He₂³⁺ at a bond length of 2: bounding the mean inverse distance from a nucleus from both sides by a moment bootstrap

An electron moves around two fixed nuclei on the z axis: A, of charge 2, at z = −1, and B, of charge 2, at z = 1. Its distances are a from A and b from B. E is the ground-state energy. In atomic units, without the constant Coulomb energy between A and B,
  H = −∇²/2 + V, with V = −2/a − 2/b.
Take it as known from a trial state that E ≤ −3.18433. The trial state's other means are not bounds, however. The task is to bound the mean inverse distance from a nucleus in the exact state, without a basis set.

Use the prolate spheroidal coordinates λ = (a + b)/2 and μ = (a − b)/2, and let p = λ² − μ², so that λ ≥ 1, −1 ≤ μ ≤ 1 and V = −4λ/p. The lowest state is unique and has no nodes, so it is a function of λ and μ that is even in μ. With Δ = ∇²,
  |∇λ|² = (λ² − 1)/p, |∇μ|² = (1 − μ²)/p, ∇λ·∇μ = 0, Δλ = 2λ/p, Δμ = −2μ/p.
The quantity to bound is the mean of O = λ/p. In the trial state, which comes from a large variational calculation, this mean is about 1.234 (computed).

Let ψ be the lowest state, ⟨X⟩ the mean of X with weight |ψ|², and g = ∇ ln ψ. For any function f, ⟨f(H − E)⟩ = 0, which after integrating by parts reads
  ⟨f|g|²/2 + f(V − E) − Δf/4⟩ = 0.
For any vector field Y, integrating by parts gives
  ⟨Y·g + div Y/2⟩ = 0,
where div(h∇v) = ∇h·∇v + hΔv. Here Y and ∇f must stay bounded near the charges, have no jumps, and grow at most like a power, so that no boundary term is left. The bootstrap keeps a few of these identities, forgets that they come from a wave function, and allows any probability distribution of the configuration and of g that satisfies them. The bound is the most extreme mean of any allowed distribution. An identity that this distribution already satisfies can't improve it alone. One that it violates may not either, if other distributions tie with it. To prove a bound, add the identities with multipliers, so that f and Y become sums. Completing the square in g gives
  ⟨f(V − E) − Δf/4 + div Y/2 − |Y|²/(2f)⟩ ≤ 0, provided that f ≥ 0.
As f ≥ 0, this stays true with E raised to −3.18433. Call the function in these brackets U. Then if O + U ≥ C everywhere, ⟨O⟩ ≥ C, and if O − U ≤ C everywhere, ⟨O⟩ ≤ C. “Proved” means that this was verified rigorously for all configurations by Bernstein subdivision. Proved bounds are rounded outwards. Limits are for ε → 0⁺, and a vanishing probability can still add to a mean that is large there. The distributions are rounded, so they meet even the kept identities only to within about 3% of their terms.

Each round scans a list of 26 simple identities for single additions, taking each f with its matching Y. It also looks for groups, by adding all the identities up to some degree and, if they gain, dropping the least useful in turn. It sets aside additions that gain too little, are numerically doubtful, or would bring more than 6 new identities or 14 in all. Of the rest it keeps the one with the largest estimate of ln(old gap/new gap)/(n + 1), even if another has a better bound. Here n is the number of identities added, and the gap is to the trial state's mean of O. Any other additions shown are picked afterwards, and only if their bounds are worse and don't nearly tie. The tests on the distributions also come afterwards, and play no part in the choice.

First the lower bound. Start with (1) and (2):
  (1) f = 1: ⟨|g|²⟩/2 − 4⟨λ/p⟩ − E = 0.
  (2) Y = ∇λ: ⟨∇λ·g⟩ + ⟨λ/p⟩ = 0.
With f = 0.325 and Y = 0.3∇λ, ⟨O⟩ ≥ 0.89 is proved.
The allowed distribution with the smallest ⟨O⟩ is about this one (computed), which no wave function has:
  probability 1 at λ = 2, μ = 1 (on the axis, 1.0 from B), with g = −0.923∇λ
  probability 0.46ε at λ = 1 + ε, μ = 1 (at B), with g = −0.923∇λ

Round 1. Some of the candidate identities, tested on this distribution with E = −3.18433:
  (3) f = μ²: ⟨μ²|g|²⟩/2 − ⟨1/p⟩/2 + 3⟨μ²/p⟩/2 − 4⟨λμ²/p⟩ − E⟨μ²⟩ = 0.
    Here the left side is 0.43 − 0.28 + 0.85 − 3.59 + 3.18 ≈ 0.59.
  (4) Y = μ²∇λ: ⟨μ²∇λ·g⟩ + ⟨λμ²/p⟩ = 0.
    Here the left side is −0.923 + 0.897 ≈ −0.026.
  (5) Y = μ∇μ: ⟨μ∇μ·g⟩ + ⟨1/p⟩/2 − 3⟨μ²/p⟩/2 = 0.
    Here the left side is 0 + 0.282 − 0.845 ≈ −0.563.
  (6) f = λ: ⟨λ|g|²⟩/2 − ⟨λ/p⟩/2 − 4⟨λ²/p⟩ − E⟨λ⟩ = 0.
    Here the left side is 0.85 − 0.45 − 6.25 + 6.37 ≈ 0.52.
  (7) Y = λ∇λ: ⟨λ∇λ·g⟩ + 3⟨λ²/p⟩/2 − ⟨1/p⟩/2 = 0.
    Here the left side is −1.85 + 2.35 − 0.28 ≈ 0.22.
Adding identities to those kept so far would give (computed):
  (3) and (4): ⟨O⟩ ≥ 0.91
  (5): ⟨O⟩ ≥ 1.04
  (6) and (7): ⟨O⟩ ≥ 0.97
  (4): no gain (meaning under about 1% of what is left to gain)
Keep (5). With f = 0.72 and Y = 1.2∇λ − 0.8μ∇μ, ⟨O⟩ ≥ 1.042 is proved.
The allowed distribution with the smallest ⟨O⟩ is about this one (computed), which no wave function has:
  probability 1 at λ = 1.346, μ = 0.72 (0.63 from B), with g = −1.67∇λ + 0.8∇μ

Round 2. Some of the candidate identities, tested on this distribution with E = −3.18433:
  (6) as above.
    Here the left side is 1.34 − 0.52 − 5.60 + 4.29 ≈ −0.49.
  (7) as above.
    Here the left side is −1.41 + 2.10 − 0.39 ≈ 0.30.
  (8) f = λ³: ⟨λ³|g|²⟩/2 + 3⟨λ/p⟩/2 − 3⟨λ³/p⟩ − 4⟨λ⁴/p⟩ − E⟨λ³⟩ = 0.
    Here the left side is 2.4 + 1.6 − 5.7 − 10.2 + 7.8 ≈ −4.1.
  (9) Y = λ³∇λ: ⟨λ³∇λ·g⟩ + 5⟨λ⁴/p⟩/2 − 3⟨λ²/p⟩/2 = 0.
    Here the left side is −2.56 + 6.34 − 2.10 ≈ 1.68.
  (10) Y = μ³∇μ: ⟨μ³∇μ·g⟩ + 3⟨μ²/p⟩/2 − 5⟨μ⁴/p⟩/2 = 0.
    Here the left side is 0.111 + 0.601 − 0.519 ≈ 0.193.
  (11) f = λ²: ⟨λ²|g|²⟩/2 + ⟨1/p⟩/2 − 3⟨λ²/p⟩/2 − 4⟨λ³/p⟩ − E⟨λ²⟩ = 0.
    Here the left side is 1.80 + 0.39 − 2.10 − 7.54 + 5.77 ≈ −1.68.
  (12) Y = λ²∇λ: ⟨λ²∇λ·g⟩ + 2⟨λ³/p⟩ − ⟨λ/p⟩ = 0.
    Here the left side is −1.90 + 3.77 − 1.04 ≈ 0.83.
  (4) as above.
    Here the left side is −0.543 + 0.540 ≈ −0.003.
Adding identities to those kept so far would give (computed):
  (6) and (7): ⟨O⟩ ≥ 1.081
  (8) and (9): ⟨O⟩ ≥ 1.049
  (10): ⟨O⟩ ≥ 1.093
  (11) and (12): ⟨O⟩ ≥ 1.074
  (4): no gain
Keep (10). With f = 1.15 and Y = 2.15∇λ + (0.5μ³ − 2μ)∇μ, ⟨O⟩ ≥ 1.092 is proved.
The allowed distribution with the smallest ⟨O⟩ is about this one (computed), which no wave function has:
  probability 0.85 at λ = 1.303, μ = 0.58 (0.72 from B), with g = −1.87∇λ + 0.924∇μ
  probability 0.15 at λ = 1.3, μ = 1 (on the axis, 0.30 from B), with g = −1.87∇λ + 1.3∇μ

Round 3. Some of the candidate identities, tested on this distribution with E = −3.18433:
  (6) as above.
    Here the left side is 1.56 − 0.55 − 5.71 + 4.15 ≈ −0.55.
  (7) as above.
    Here the left side is −1.43 + 2.14 − 0.42 ≈ 0.29.
  (11) as above.
    Here the left side is 2.04 + 0.42 − 2.14 − 7.44 + 5.40 ≈ −1.72.
  (12) as above.
    Here the left side is −1.86 + 3.72 − 1.10 ≈ 0.76.
  (3) as above.
    Here the left side is 0.58 − 0.42 + 0.64 − 2.23 + 1.39 ≈ −0.04.
  (4) as above.
    Here the left side is −0.555 + 0.556 ≈ 0.001.
  (13) Y = λμ∇μ: ⟨λμ∇μ·g⟩ + ⟨λ/p⟩/2 − 3⟨λμ²/p⟩/2 = 0.
    Here the left side is 0.289 + 0.548 − 0.834 ≈ 0.003.
Adding identities to those kept so far would give (computed):
  (6) and (7): ⟨O⟩ ≥ 1.108
  (11) and (12): ⟨O⟩ ≥ 1.097
  (3), (4), (6), (7) and (13): ⟨O⟩ ≥ 1.182
Keep (3), (4), (6), (7) and (13). Leaving one of them out would give, for example (computed):
  (3), (6), (7) and (13) alone: ⟨O⟩ ≥ 1.159
  (3), (4), (6) and (7) alone: ⟨O⟩ ≥ 1.149
With f = −0.114 + 0.76λ − 0.6μ² and Y = (−0.28 + 1.75λ − 1.5μ²)∇λ + (−0.2μ − λμ + μ³)∇μ, ⟨O⟩ ≥ 1.18 is proved.
The allowed distribution with the smallest ⟨O⟩ is about this one (computed), which no wave function has:
  probability 0.637 at λ = 1.527, μ = 0.68 (0.85 from B), with g = −2.21∇λ + 1.12∇μ
  probability 0.27 at λ = 1, μ = 0.53 (between A and B, 0.47 from B), with g = −2.2∇λ + 1.02∇μ
  probability 0.075 at λ = 1.42, μ = 1 (on the axis, 0.42 from B), with g = −1.93∇λ + 1.7∇μ
  probability 0.018 at λ = 1.05, μ = 1 (on the axis, 0.050 from B), with g = −0.68∇λ + 2.98∇μ

Round 4. Some of the candidate identities, tested on this distribution with E = −3.18433:
  (14) f = λμ²: ⟨λμ²|g|²⟩/2 − ⟨λ/p⟩/2 + ⟨λμ²/p⟩ − 4⟨λ²μ²/p⟩ − E⟨λμ²⟩ = 0.
    Here the left side is 1.11 − 0.59 + 0.64 − 3.26 + 2.07 ≈ −0.03.
  (15) Y = λμ²∇λ: ⟨λμ²∇λ·g⟩ + 3⟨λ²μ²/p⟩/2 − ⟨μ²/p⟩/2 = 0.
    Here the left side is −0.93 + 1.22 − 0.26 ≈ 0.03.
  (11) as above.
    Here the left side is 3.28 + 0.48 − 2.27 − 8.01 + 6.13 ≈ −0.39.
  (12) as above.
    Here the left side is −2.64 + 4.01 − 1.18 ≈ 0.19.
  (16) Y = μ⁵∇μ: ⟨μ⁵∇μ·g⟩ + 5⟨μ⁴/p⟩/2 − 7⟨μ⁶/p⟩/2 = 0.
    Here the left side is 0.04 + 0.88 − 1.02 ≈ −0.10.
Adding identities to those kept so far would give (computed):
  (14) and (15): ⟨O⟩ ≥ 1.188
  (11) and (12): ⟨O⟩ ≥ 1.187
  (16): ⟨O⟩ ≥ 1.214
Keep (16). With f = 1.115 + 0.639λ − 0.677μ² and Y = (2.27 + 1.61λ − 1.7μ²)∇λ + (−3.6μ − 0.8λμ + 3.14μ³ − 0.9μ⁵)∇μ, ⟨O⟩ ≥ 1.213 is proved.

Now the upper bound. Start with (1) and (2).
With f = 0.25 and Y = 2∇λ, ⟨O⟩ ≤ 7.3 is proved.

Round 1. Adding identities to those kept so far would give (computed):
  (5): ⟨O⟩ ≤ 1.7
  (6) and (7): no gain
  (11) and (12): no gain
Keep (5). With f = 0.73 and Y = 2.2∇λ − 2μ∇μ, ⟨O⟩ ≤ 1.73 is proved.
The allowed distribution with the largest ⟨O⟩ is about this one (computed), which no wave function has:
  probability 0.54 at λ = 1.187, μ = 0.84 (0.35 from B), with g = −3.01∇λ + 2.3∇μ
  probability 0.46 at λ = 1.17, μ = 0.84 (0.33 from B), with g = −3.01∇λ + 2.3∇μ

Round 2. Some of the candidate identities, tested on this distribution with E = −3.18433:
  (4) as above.
    Here the left side is −1.21 + 1.22 ≈ 0.01.
  (3) as above.
    Here the left side is 2.62 − 0.73 + 1.55 − 4.86 + 2.25 ≈ 0.83.
  (11) as above.
    Here the left side is 5.17 + 0.73 − 3.05 − 9.58 + 4.43 ≈ −2.30.
  (12) as above.
    Here the left side is −2.39 + 4.79 − 1.72 ≈ 0.68.
  (6) as above.
    Here the left side is 4.39 − 0.86 − 8.12 + 3.75 ≈ −0.84.
  (7) as above.
    Here the left side is −2.02 + 3.05 − 0.73 ≈ 0.30.
Adding identities to those kept so far would give (computed):
  (11) and (12): no gain
  (3) and (4): ⟨O⟩ ≤ 1.38
  (6) and (7): no gain
Keep (3) and (4). Leaving one of them out would give, for example (computed):
  (4) alone: no gain
  (3) alone: ⟨O⟩ ≤ 1.65
With f = 0.77 + 0.7μ² and Y = (2.16 + 1.6μ²)∇λ − 2.5μ∇μ, ⟨O⟩ ≤ 1.385 is proved.
The allowed distribution with the largest ⟨O⟩ is about this one (computed), which no wave function has:
  probability 0.82 at λ = 1.204, μ = 0.61 (0.59 from B), with g = −2.67∇λ + 1.48∇μ
  probability 0.18 at λ = 1.215, μ = 1 (on the axis, 0.22 from B), with g = −2.56∇λ + 1.7∇μ

Round 3. Some of the candidate identities, tested on this distribution with E = −3.18433:
  (14) as above.
    Here the left side is 1.50 − 0.69 + 0.80 − 3.87 + 1.87 ≈ −0.39.
  (15) as above.
    Here the left side is −0.97 + 1.45 − 0.33 ≈ 0.15.
  (13) as above.
    Here the left side is 0.52 + 0.69 − 1.20 ≈ 0.01.
  (16) as above.
    Here the left side is 0.06 + 1.21 − 1.46 ≈ −0.19.
  (6) as above.
    Here the left side is 2.82 − 0.69 − 6.64 + 3.84 ≈ −0.67.
  (7) as above.
    Here the left side is −1.66 + 2.49 − 0.57 ≈ 0.26.
  (11) as above.
    Here the left side is 3.40 + 0.57 − 2.49 − 8.02 + 4.63 ≈ −1.91.
  (12) as above.
    Here the left side is −2.00 + 4.01 − 1.38 ≈ 0.63.
Adding identities to those kept so far would give (computed):
  (14) and (15): no gain
  (13): no gain
  (16): ⟨O⟩ ≤ 1.340
  (6) and (7): no gain
  (11) and (12): no gain
Keep (16). With f = 0.605 + 0.9μ² and Y = (1.8 + 2μ²)∇λ + (−2.1μ − 0.3μ⁵)∇μ, ⟨O⟩ ≤ 1.344 is proved.
The allowed distribution with the largest ⟨O⟩ is about this one (computed), which no wave function has:
  probability 0.62 at λ = 1.2, μ = 0.48 (0.72 from B), with g = −2.78∇λ + 1.25∇μ
  probability 0.38 at λ = 1.215, μ = 0.91 (0.31 from B), with g = −2.56∇λ + 1.55∇μ

Round 4. Some of the candidate identities, tested on this distribution with E = −3.18433:
  (6) as above.
    Here the left side is 2.67 − 0.66 − 6.41 + 3.84 ≈ −0.56.
  (11) as above.
    Here the left side is 3.23 + 0.55 − 2.41 − 7.75 + 4.63 ≈ −1.75.
  (14) as above.
    Here the left side is 1.37 − 0.66 + 0.73 − 3.55 + 1.76 ≈ −0.35.
  (15) as above.
    Here the left side is −0.89 + 1.33 − 0.30 ≈ 0.14.
  (7) as above.
    Here the left side is −1.62 + 2.41 − 0.55 ≈ 0.24.
  (13) as above.
    Here the left side is 0.46 + 0.66 − 1.10 ≈ 0.02.
Adding identities to those kept so far would give (computed):
  (14) and (15): no gain
  (6), (7) and (11): ⟨O⟩ ≤ 1.272
  (13): ⟨O⟩ ≤ 1.338
Keep (6), (7) and (11). Leaving one of them out would give, for example (computed):
  (6) and (11) alone: ⟨O⟩ ≤ 1.290
  (6) and (7) alone: no gain
With f = 1.5215 − 0.55λ + 0.06λ² + 1.076μ² and Y = (3.008 − 0.66λ + 2.7μ²)∇λ + (−2.8μ − 0.3μ⁵)∇μ, ⟨O⟩ ≤ 1.274 is proved.

Together, 1.213 ≤ ⟨O⟩ ≤ 1.274.